Ground state of 5 logarithmic charges on the half-line x > −3 beside 2 fixed charges

5 classical unit charges move on the half-line x > −3, with the pair energy −ln|x − x′|. Each also has the energy U(x) = (1/2)x − (1/2) ln|x + 3| − 5 ln|x|, from a uniform field, a charge 1/2 fixed at −3 and a charge 5 fixed at 0. Find the lowest energy E₀, and how many charges lie on each side of 0.

Bounds, including the cost of any other n, are rounded outwards (lower ones down, upper ones up). Gaps come from the printed bounds.

With the order fixed, and the number n of charges left of 0, every term is convex, so the energy lies above its tangent plane and a stationary point is that sector's minimum. Following Stieltjes, let y = Π(x − x_i). The force on x_i from the other mobile charges is y″/(2y′), and must equal U′ = 1/2 − (1/2)/(x + 3) − 5/x. So (x² + 3x)y″ + (−x² + 8x + 30)y′ vanishes at all 5 zeros of y, and is a multiple of y. The leading power fixes the factor as −5x + λ, with λ still free.

Moving −5xy to the left leaves a tridiagonal eigenvalue problem for λ:
1 ↦ 5x
x ↦ 4x² + 8x + 30
x² ↦ 3x³ + 18x² + 66x
x³ ↦ 2x⁴ + 30x³ + 108x²
x⁴ ↦ x⁵ + 44x⁴ + 156x³
x⁵ ↦ 60x⁵ + 210x⁴
The leading minors of λ minus this matrix, by the three-term recursion, are
λ
λ² − 8λ − 150
λ³ − 26λ² − 270λ + 2700
λ⁴ − 56λ³ + 186λ² + 13392λ − 32400
λ⁵ − 100λ⁴ + 2338λ³ + 13320λ² − 537408λ + 583200
λ⁶ − 160λ⁵ + 8128λ⁴ − 115200λ³ − 1375668λ² + 30015360λ − 28188000

The last has 6 real roots. Each gives a y with a different n, as isolating its zeros in interval arithmetic shows, so every sector is covered. Σx and E use the unrounded zeros.
λ | Σx | zeros | n | E, at least
−13.968 | 73.968 | 5.256, 8.929, 13.437, 19.197, 27.149 | 0 | −55.7816
0.987 | 59.013 | −2.803, 7.029, 11.708, 17.542, 25.537 | 1 | −57.694511
16.63 | 43.37 | −2.886, −2.379, 9.451, 15.536, 23.648 | 2 | −54.9417
33.385 | 26.615 | −2.921, −2.583, −1.967, 12.81, 21.276 | 3 | −47.7101
51.57 | 8.43 | −2.941, −2.69, −2.247, −1.618, 17.925 | 4 | −35.9167
71.395 | −11.395 | −2.953, −2.757, −2.412, −1.935, −1.339 | 5 | −19.2832
Each sector attains its E, so −57.694511 ≤ E₀ ≤ −57.694510, with n = 1. Any other n costs at least 1.9 more. For n = 1, y ≈ x⁵ − 59.01x⁴ + 1164x³ − 8190x² + 3401x + 103300.

Cluster bounds, for comparison. Averaging over all subsets of m charges, E is 20/(m(m − 1)) times the mean energy of a subset in the weaker field tU, with t = (m − 1)/4. The same equation gives a subset's minimum. The last column is the gap per pair, relative to the unit coupling.
m | t | best positions | minimum | factor | lower bound | gap
2 | 1/4 | −2.798, 17.767 | −6.21451 | 10 | −62.146 | 45%
3 | 1/2 | −2.801, 10.361, 21.991 | −18.04944 | 10/3 | −60.165 | 25%
4 | 3/4 | −2.802, 8.117, 14.784, 24.164 | −35.23841 | 5/3 | −58.731 | 10%